Stability against breakup of t π⁺ d̄ π⁻

Four point charges move in continuous three-dimensional space, with H = Σ pᵢ²/2mᵢ + Σᵢ<ⱼ qᵢqⱼ/rᵢⱼ and ħ = 1. Particles 1 to 4 are t, d̄, π⁺, π⁻, with charges +1, −1, +1, −1 and masses 26.58, 17.75, 1.321, 1.321 in muon masses, so that energies are in muonic hartree. Only Coulomb forces act, and nothing decays. E is the bottom of the spectrum, at zero total momentum. Labels such as 12 name groups of particles. Is there a bound state, and by how much?

All bounds are rounded outwards (lower ones down, upper ones up). Percentages come from the printed numbers and, except the first trial function's, are rounded down.

By the HVZ theorem the continuum starts at the lowest breakup into two fragments. A trial energy proves binding only against lower bounds on those. A fragment with no attraction counts as 0, and a pair with attraction −g/r and ν = 1/mᵢ + 1/mⱼ has −g²/(2ν). Triples are bounded below by a verified local energy (Barta) or by their pairs. Upper bounds come from Gaussians or from their own breakups. Rounded outwards:
12 (t d̄): g = 1, ν = 1/26.58 + 1/17.75, energy [−5.321397, −5.321396]
14 (t π⁻): g = 1, ν = 1/26.58 + 1/1.321, energy [−0.629228, −0.629227]
23 (d̄ π⁺): g = 1, ν = 1/17.75 + 1/1.321, energy [−0.614749, −0.614748]
34 (π⁺ π⁻): g = 1, ν = 1/1.321 + 1/1.321, energy −0.33025
123 (t d̄ π⁺): [−5.329120, −5.321396], not shown to be below its pair 12
124 (t d̄ π⁻): [−5.328960, −5.321396], not shown to be below its pair 12
134 (t π⁺ π⁻): [−0.630020, −0.629227], not shown to be below its pair 14
234 (d̄ π⁺ π⁻): [−0.615610, −0.614748], not shown to be below its pair 23

The breakups are:
fragments | their charges | energy
12 + 34 | 0, 0 | [−5.651647, −5.651646]
124 + 3 | −1, +1 | [−5.328960, −5.321396]
123 + 4 | +1, −1 | [−5.329120, −5.321396]
14 + 23 | 0, 0 | [−1.243977, −1.243975]
134 + 2 | +1, −1 | [−0.630020, −0.629227]
234 + 1 | −1, +1 | [−0.615610, −0.614748]
13 + 24 | +2, −2 | 0
The lowest is 12 + 34.

A first trial function is exp(−Σ aᵢⱼrᵢⱼ²), with a₁₂ = 32, a₁₄ = 0.0030, a₂₃ = 0.0029, a₃₄ = 0.12 and the rest zero. Its kinetic energy is (3/2)Σaν ≈ (3/2)(32 × 0.09396 + 0.0030 × 0.7946 + 0.0029 × 0.8133 + 0.12 × 1.514) ≈ 4.79. Each ⟨1/r⟩ is √(8/(πΩ)), where Ω is the pair's resistance in a network of conductances aᵢⱼ: Ω₁₂ = 0.03125, Ω₁₃ = 171.6, Ω₁₄ = 171.5, Ω₂₃ = 171.6, Ω₂₄ = 171.5, Ω₃₄ = 8.232. The potential energy is −9.027 + 0.1218 − 0.1219 − 0.1218 + 0.1219 − 0.5562 ≈ −9.58. The total, about −4.79, is 15% short of −5.651647.

Sums of such Gaussians, with every aᵢⱼ locally optimized as a random search adds terms, under a growing cap on their widths, give in ball arithmetic the upper bounds U. Margins are relative, and rounded down.
Gaussians | U | margin below −5.651647 | seconds
1 | −4.7939 | −15.2% | 0.06
3 | −5.5670 | −1.50% | 0.2
8 | −5.6393 | −0.219% | 0.7
20 | −5.650753 | −0.0159% | 1.4
60 | −5.651422 | −0.00399% | 3.0
200 | −5.651572 | −0.00133% | 12

The best U stays 7.4×10⁻⁵ above the fragments' upper bound, with ⟨r₂₄⟩ = 80 in the last trial state. So no binding is found, though these bounds don't exclude it. A separate splitting of H into triples gives E ≥ −5.664, so the binding energy is at most 0.0124.